Is the CCSD density matrix that of any state? Sulfur trioxide (SO₃) with S–O1 at 2.4 Å, (8e, 6o)

The model geometry is planar D3h, with these bond lengths in Å: each S–O 1.44. From there S–O1 is set to 2.4 Å, the pieces moving rigidly. H is the Coulomb Hamiltonian of 8 electrons in the 6 natural orbitals of a ¹A₁ CASSCF/def2-SVP solution, with 16 inner orbitals (9 a₁, 1 b₁, 6 b₂) kept full. This finite model is defined by its integrals in double precision, and its lower bounds say nothing about the continuum.

Orbitals (C2v labels; main atomic weights):
1 (a₁): mixed; S 3s 43%, S 3p 29%
2 (b₁): π(S–O2, S–O3); S 3p 50%, O2/O3 2p 49%
3 (a₂): nonbonding π; O2/O3 2p 97%
4 (b₁): O1 2pπ
5 (a₁): O1 2p
6 (b₁): π*(S–O2, S–O3); S 3p 50%, O2/O3 2p 49%

The determinant Φ with occupations |222200⟩ lies at −621.5182 hartree. E is H's lowest singlet eigenvalue, in millihartree (mEh) from there, and −E will be called the correlation energy. Which positivity conditions do the CCSD moments break, and does that take the CCSD energy below E?

Energy bounds are rounded outwards (lower ones down, upper ones up), and the Hartree–Fock, MP2, CCSD and CCSD(T) energies towards E. The bounds' gaps, and the percentages that follow, come from the printed numbers.

⟨H⟩ is linear in the one- and two-electron density matrices (the moments), so its minimum under conditions that every state obeys is a lower bound, here certified in interval arithmetic. The minimizing moments are called the optimum. With annihilators a, occupations n = a†a and their total N, ⟨B†B⟩ ≥ 0 for any linear combination B of monomials aa (D), a†a† (Q) or a†a (G). For aaa (T1) or a†aa (T2), the three-electron terms cancel in ⟨B†B + BB†⟩ ≥ 0. The moments are spin-invariant, and obey the sum rules ⟨X(N − 8)⟩ = ⟨XS_z⟩ = 0 for X = 1 or a†a.

Full CI (37 ¹A₁ functions) gives a state Ψ with the leading weights |222200⟩ 0.727, |222020⟩ 0.223, |220202⟩ 0.030, |220022⟩ 0.0089, |202202⟩ 0.0042, |122111⟩ 0.0025. Another singlet lies only about 6.6 mEh higher, so an optimum may resemble a mixture of states more than Ψ. Ψ proves E ≤ −64.558 and is numerically exact, so a lower bound's gap to that is its own slack. MP2, CCSD (iterated from the CISD amplitudes) and CCSD(T) are floating-point values for the same H, on the restricted Hartree–Fock solution that Φ relaxes to. Its HOMO–LUMO gap is 0.55 hartree. In mEh from Φ, it lies at −2.513, MP2 at −30.733, CCSD at −64.488 and CCSD(T) at −64.588.

The CCSD moments are symmetrized matrix elements between its left (Λ) and right states. They obey the sum rules and give its energy, but since the two states differ, squares need not be positive. Like the optima, they are uncertified. In this selection, n with no arrow counts both spins.
rounded mean of | Ψ | CCSD | DQG+T1+T2 | DQG
n₁ | 1.992 | 1.992 | 1.992 | 1.976
n₂ | 1.989 | 1.989 | 1.989 | 1.987
n₃ | 1.921 | 1.921 | 1.920 | 1.913
n₄ | 1.530 | 1.532 | 1.530 | 1.544
n₅ | 0.471 | 0.470 | 0.472 | 0.476
n₆ | 0.097 | 0.097 | 0.097 | 0.104
a†₅↑a†₅↓a₄↓a₄↑ | −0.422 | −0.422 | −0.421 | −0.401
a†₆↑a†₆↓a₃↓a₃↑ | −0.194 | −0.194 | −0.193 | −0.194
a†₆↑a†₆↓a₂↓a₂↑ | −0.072 | −0.072 | −0.072 | −0.075

An eigenvalue is the least value of a condition's mean square over B with coefficients of norm 1. For the CCSD moments:
condition | eigenvalue | its operator B
D | −0.00012 | 1.00 a₆↑a₅↑ + …
Q | −0.00021 | 0.57 a†₂↑a†₄↓ − 0.57 a†₂↓a†₄↑ − 0.44 a†₃↑a†₃↓ − 0.30 a†₁↑a†₁↓ − 0.17 a†₂↑a†₂↓ + …
G | −0.00041 | 0.59 a†₁↑a₆↑ − 0.59 a†₁↓a₆↓ − 0.35 a†₄↑a₅↑ + 0.35 a†₄↓a₅↓ + 0.17 a†₅↑a₄↑ + …
T1 | −0.00051 | 0.68 a₅↓a₅↑a₁↑ + 0.47 a₆↓a₅↑a₄↑ − 0.38 a₆↑a₅↑a₄↓ + 0.35 a₄↓a₄↑a₁↑ − 0.12 a₅↑a₄↑a₂↓ + …
T2 | −0.0055 | 0.57 a†₄↓a₅↓a₅↑ − 0.47 n₅↓a₄↑ − 0.47 n₅↑a₄↑ + 0.41 n₄↓a₄↑ − 0.16 n₆↑a₄↑ + …

CCSD violates D, for example on orbitals 1 [mixed], 2 [π(S–O2, S–O3)], 4 [O1 2pπ], 5 [O1 2p] and 6 [π*(S–O2, S–O3)]. Take B₁ = a₄↑a₁↑, B₂ = a₅↑a₂↑ and B₃ = a₆↑a₅↑.
rounded mean of | Ψ | CCSD
B₁†B₁ = n₁↑n₄↑ | 0.76232 | 0.76259
B₂†B₂ = n₂↑n₅↑ | 0.23426 | 0.23480
B₃†B₃ = n₅↑n₆↑ | 0.01135 | 0.00044
B₁†B₂ = a†₁↑a†₄↑a₅↑a₂↑ | −0.00003 | 0.00016
B₁†B₃ = a†₁↑a†₄↑a₆↑a₅↑ | −0.01899 | −0.01890
B₂†B₃ = −n₅↑a†₂↑a₆↑ | −0.00102 | −0.00455
For B = B₁ + B₂ + 34B₃, the last column gives ⟨B†B⟩ = 0.76259 + 0.23480 + 1156×0.00044 + 2×0.00016 − 68×0.01890 − 68×0.00455 = −0.08825, against 12.75644 in Ψ.

CCSD violates Q, for example on orbitals 2 [π(S–O2, S–O3)], 4 [O1 2pπ] and 6 [π*(S–O2, S–O3)]. Take B₁ = a†₄↓a†₆↑ and B₂ = a†₂↑a†₄↓.
rounded mean of | Ψ | CCSD
B₁†B₁ = (1−n₄↓)(1−n₆↑) = 1 − n₄↓ − n₆↑ + n₄↓n₆↑ | 0.22398 | 0.23410
B₂†B₂ = (1−n₂↑)(1−n₄↓) = 1 − n₂↑ − n₄↓ + n₂↑n₄↓ | 0.00129 | −0.00004
B₁†B₂ = (1 − n₄↓)a†₂↑a₆↑ | 0.00101 | 0.00456
The last column's −0.00004 for B₂ is already impossible, and the cross term makes it worse. For B = B₁ − 30B₂, ⟨B†B⟩ = 0.23410 − 900×0.00004 − 60×0.00456 = −0.07550, against 1.32438 in Ψ.

CCSD violates G, for example on orbitals 2 [π(S–O2, S–O3)], 4 [O1 2pπ] and 6 [π*(S–O2, S–O3)]. Take B₁ = a†₄↑a₂↓ and B₂ = a†₄↑a₆↓.
rounded mean of | Ψ | CCSD
B₁†B₁ = n₂↓(1−n₄↑) = n₂↓ − n₂↓n₄↑ | 0.23351 | 0.23413
B₂†B₂ = (1−n₄↑)n₆↓ = n₆↓ − n₄↑n₆↓ | 0.01082 | 0.00000
B₁†B₂ = (1 − n₄↑)a†₂↓a₆↓ | 0.00101 | 0.00456
In the last column B₂ has a mean square of about zero, which by Cauchy–Schwarz leaves no room for such a cross term. For B = B₁ − 32B₂, ⟨B†B⟩ = 0.23413 + 1024×0.00000 − 64×0.00456 = −0.05771, against 11.24855 in Ψ.

CCSD violates T1, for example on orbitals 1 [mixed], 4 [O1 2pπ], 5 [O1 2p] and 6 [π*(S–O2, S–O3)]. Take B₁ = a₄↓a₄↑a₁↑, B₂ = a₅↓a₅↑a₁↑ and B₃ = a₆↓a₅↑a₄↑ (braces are anticommutators).
rounded mean of | Ψ | CCSD
{B₁†, B₁} = n₁↑n₄↑n₄↓ + (1−n₁↑)(1−n₄↑)(1−n₄↓) = 1 − n₁↑ − n₄↑ − n₄↓ + n₁↑n₄↑ + n₁↑n₄↓ + n₄↑n₄↓ | 0.76226 | 0.76209
{B₂†, B₂} = n₁↑n₅↑n₅↓ + (1−n₁↑)(1−n₅↑)(1−n₅↓) | 0.23436 | 0.23444
{B₃†, B₃} = n₄↑n₅↑n₆↓ + (1−n₄↑)(1−n₅↑)(1−n₆↓) | 0.00183 | 0.00181
{B₁†, B₂} = [n₁↑ + (1−n₁↑)]a†₄↑a†₄↓a₅↓a₅↑ = a†₄↑a†₄↓a₅↓a₅↑ | −0.42189 | −0.42160
{B₁†, B₃} = −[n₄↑ + (1−n₄↑)]a†₁↑a†₄↓a₆↓a₅↑ = −a†₁↑a†₄↓a₆↓a₅↑ | 0.02392 | 0.02448
{B₂†, B₃} = [n₅↑ + (1−n₅↑)]a†₁↑a†₅↓a₆↓a₄↑ = a†₁↑a†₅↓a₆↓a₄↑ | −0.01388 | −0.01496
For B = 3B₁ + 6B₂ + 7B₃, the last column gives ⟨B†B + BB†⟩ = 9×0.76209 + 36×0.23444 + 49×0.00181 − 36×0.42160 + 42×0.02448 − 84×0.01496 = −0.01874, against 0.03765 in Ψ.

CCSD violates T2, for example on orbitals 4 [O1 2pπ], 5 [O1 2p] and 6 [π*(S–O2, S–O3)]. Take B₁ = a†₄↓a₅↓a₅↑, B₂ = n₄↓a₄↑, B₃ = n₅↑a₄↑ and B₄ = n₆↑a₄↑, with {B₁†, B₄} = 0.
rounded mean of | Ψ | CCSD
{B₁†, B₁} = (1−n₄↓)n₅↑n₅↓ + n₄↓(1−n₅↑)(1−n₅↓) = n₄↓ − n₄↓n₅↑ − n₄↓n₅↓ + n₅↑n₅↓ | 0.9963 | 0.9963
{B₂†, B₂} = n₄↑n₄↓ + (1−n₄↑)n₄↓ | 0.7652 | 0.7659
{B₃†, B₃} = n₄↑n₅↑ + (1−n₄↑)n₅↑ | 0.2357 | 0.2349
{B₄†, B₄} = n₄↑n₆↑ + (1−n₄↑)n₆↑ | 0.0483 | 0.0484
{B₁†, B₂} = a†₅↑a†₅↓a₄↓a†₄↓a₄↓a₄↑ = a†₅↑a†₅↓a₄↓a₄↑ | −0.4219 | −0.4216
{B₁†, B₃} = a†₅↑a₅↑a₄↑a†₅↑a†₅↓a₄↓ = −a†₅↑a†₅↓a₄↓a₄↑ | 0.4219 | 0.4216
{B₂†, B₃} = n₄↑n₄↓n₅↑ + (1−n₄↑)n₄↓n₅↑ = n₄↓n₅↑ | 0.0014 | 0.0013
{B₂†, B₄} = n₄↑n₄↓n₆↑ + (1−n₄↑)n₄↓n₆↑ = n₄↓n₆↑ | 0.0375 | 0.0484
{B₃†, B₄} = n₄↑n₅↑n₆↑ + (1−n₄↑)n₅↑n₆↑ = n₅↑n₆↑ | 0.0113 | 0.0004
For B = 5B₁ + 3B₂ − 9B₃ − 3B₄, the last column gives ⟨B†B + BB†⟩ = 25×0.9963 + 9×0.7659 + 81×0.2349 + 9×0.0484 − 30×0.4216 − 90×0.4216 − 54×0.0013 − 18×0.0484 + 54×0.0004 = −0.2487, against 0.5523 in Ψ.

The lower bounds L are:
conditions | L | gap over −E | seconds
DQ | −567.150 | 779% | 0.06
DQG | −68.254 | 5.7% | 0.1
DQG+T1 | −67.112 | 4.0% | 0.1
DQG+T1+T2 | −64.604 | 0.071% | 0.4
Each comes with an identity ⟨H⟩ − L = a sum of squares, which holds for any moments that obey the sum rules. Split by condition, the certificates found give, in mEh:
certificate | moments | D | Q | G | T1 | T2 | rounding | ⟨H⟩ − L
DQ | Ψ | 36.793 | 465.798 | – | – | – | 0.001 | 502.592
DQ | CCSD | 36.819 | 465.843 | – | – | – | 0.000 | 502.662
DQG | Ψ | 0.389 | 1.229 | 2.077 | – | – | 0.001 | 3.696
DQG | CCSD | 0.462 | 1.308 | 1.997 | – | – | −0.001 | 3.766
DQG+T1 | Ψ | 0.000 | 0.435 | 1.183 | 0.935 | – | 0.001 | 2.554
DQG+T1 | CCSD | 0.000 | 0.503 | 1.136 | 0.985 | – | 0.000 | 2.624
DQG+T1+T2 | Ψ | 0.000 | 0.004 | 0.001 | 0.003 | 0.037 | 0.001 | 0.046
DQG+T1+T2 | CCSD | 0.000 | 0.074 | −0.003 | 0.007 | 0.039 | −0.001 | 0.116

CCSD is at least 0.070 mEh above E (about 0.11% of −E), although no state has its moments. CCSD(T) lies within the last pair of printed bounds, which do not say on which side of E it is. MP2 is at least 33.825 mEh above E (about 52% of −E).